A wire network of eight cells at flux 3/8 per square

· 1 1 ·
2 3 4 ·
5 6 7 8

Equal digits mark the unit squares of one cell, and thin wires follow the cells' outlines. With f = 3/8 flux quanta per square, bound the lowest eigenvalue λ of (−i d/ds − a)², where a is the vector potential along a wire and junctions are Kirchhoff. In a superconductor, λ sets the Little–Parks shift of Tc.

Bounds are rounded outwards (lower ones down, upper ones up). Percentages come from the printed bounds.

From the picture's lower left corner, the junctions are at A(1, 2), B(2, 2), C(3, 2), D(0, 1), E(1, 1), F(2, 1), G(3, 1), H(1, 0), I(2, 0), J(3, 0). A ring of length P whose flux is δ from an integer costs at least (2πδ/P)². Share out each wire's kinetic energy among rings:

cells enclosed | wires | P | flux | level | share | share×level ≥
5 | DE DH EH | 4 | 3/8 | 9π²/256 | 1/3 | 0.115
7 | FG FI GJ IJ | 4 | 3/8 | 9π²/256 | 1/6 | 0.057
8 | GJ GJ′ | 4 | 3/8 | 9π²/256 | 1/3 | 0.115
7, 8 | FG FI GJ′ IJ | 6 | 3/4 | π²/144 | 1/6 | 0.011
1, 2, 3 | AC AD BC BF DE EF | 10 | 3/2 | π²/100 | 1/2 | 0.049
1, 3, 4 | AC AE CG EF FG | 8 | 3/2 | π²/64 | 1/2 | 0.077
2, 3, 5, 6 | AB AD BF DH FI HI | 8 | 3/2 | π²/64 | 1/2 | 0.077
3, 4, 6, 7 | AB AE BC CG EH GJ HI IJ | 8 | 3/2 | π²/64 | 1/2 | 0.077

No wire's shares may exceed 1 in all, and each wire collects share×level from every ring through it. The phase θ is for later.

wire | cells beside it | ℓ | θ = 2πf∫x dy | share used | cost per probability
AB | 1, 3 | 1 | 0 | 1 | 0.077 + 0.077 = 0.154
AC | 1 | 4 | −3π/2 | 1 | 0.049 + 0.077 = 0.126
AD | 2 | 2 | 0 | 1 | 0.049 + 0.077 = 0.126
AE | 2, 3 | 1 | −3π/4 | 1 | 0.077 + 0.077 = 0.154
BC | 1, 4 | 1 | 0 | 1 | 0.049 + 0.077 = 0.126
BF | 3, 4 | 1 | −3π/2 | 1 | 0.049 + 0.077 = 0.126
CG | 4 | 1 | −9π/4 | 1 | 0.077 + 0.077 = 0.154
DE | 2, 5 | 1 | 0 | 5/6 | 0.115 + 0.049 = 0.164
DH | 5 | 2 | 0 | 5/6 | 0.115 + 0.077 = 0.192
EF | 3, 6 | 1 | 0 | 1 | 0.049 + 0.077 = 0.126
EH | 5, 6 | 1 | −3π/4 | 5/6 | 0.115 + 0.077 = 0.192
FG | 4, 7 | 1 | 0 | 5/6 | 0.057 + 0.011 + 0.077 = 0.145
FI | 6, 7 | 1 | −3π/2 | 5/6 | 0.057 + 0.011 + 0.077 = 0.145
GJ | 7, 8 | 1 | −9π/4 | 1 | 0.057 + 0.115 + 0.077 = 0.249
GJ′ | 8 | 3 | −3π | 1/2 | 0.115 + 0.011 = 0.126
HI | 6 | 1 | 0 | 1 | 0.077 + 0.077 = 0.154
IJ | 7 | 1 | 0 | 5/6 | 0.057 + 0.011 + 0.077 = 0.145

The cheapest wire bounds the whole, so λ ≥ 0.126, set by AC, AD, BC, BF, EF and GJ′. From above, London's trial state has constant modulus. If its phase winds (1, 0, 1, 0, 0, 0, 1, 0) times around the cells, its loop currents 2πj obey Kirchhoff's equations, with lengths as resistances and winding − flux as the source:

6j₁ − j₃ − j₄ = 1 − 3/4
4j₂ − j₃ − j₅ = −3/8
−j₁ − j₂ + 4j₃ − j₄ − j₆ = 1 − 3/8
−j₁ − j₃ + 4j₄ − j₇ = −3/8
−j₂ + 4j₅ − j₆ = −3/8
−j₃ − j₅ + 4j₆ − j₇ = −3/8
−j₄ − j₆ + 4j₇ − j₈ = 1 − 3/8
−j₇ + 4j₈ = −3/8

Thus j ≈ (0.05988, −0.09563, 0.12656, −0.01726, −0.13410, −0.06575, 0.11953, −0.06387), and Σj×(right side) ≈ 0.3100. Times 4π², over the total length 24, this gives λ ≤ 0.5100. The windings (1, 1, 0, 0, 0, 0, 1, 0) give the next-lowest value, 0.5169.

Solving on each wire gives an exact count. The levels below k² number Σ⌊kℓ/π⌋ plus the negative pivots of the Hermitian matrix with diagonal Σ cot kℓ and off-diagonals −Σexp(iθ)/sin kℓ.

Here every kℓ is below π, so only the pivots count.

k | pivots, A to J | count
0.523 | 3.47, 4.05, 1.41, 2.15, 3.77, 4.39, 0.831, 2.40, 2.94, 0.013 | 0
0.5231 | 3.47, 4.05, 1.41, 2.15, 3.76, 4.39, 0.820, 2.39, 2.93, −0.032 | 1

The count gives 0.27352 ≤ λ ≤ 0.27364. The rings reach 46% of that upper bound, and London's exceeds it by 86%.

The three methods at this and other fields:

flux f | rings' bound, best shares | λ | London's bound | windings
1/16 | 0.0248 | 0.0414 to 0.0415 | 0.0420 | (0, 0, 0, 0, 0, 0, 0, 0)
1/8 | 0.0742 | 0.155 to 0.156 | 0.168 | (0, 0, 0, 0, 0, 0, 0, 0)
3/16 | 0.114 | 0.230 to 0.231 | 0.298 | (1, 0, 0, 0, 0, 0, 0, 0)
1/4 | 0.169 | 0.281 to 0.282 | 0.399 | (1, 0, 0, 0, 0, 1, 0, 0)
3/8 | 0.129 | 0.27352 to 0.27364 | 0.510 | (1, 0, 1, 0, 0, 0, 1, 0)
1/2 | 0.153 | 0.240 to 0.241 | 0.470 | (1, 0, 1, 0, 1, 0, 1, 0)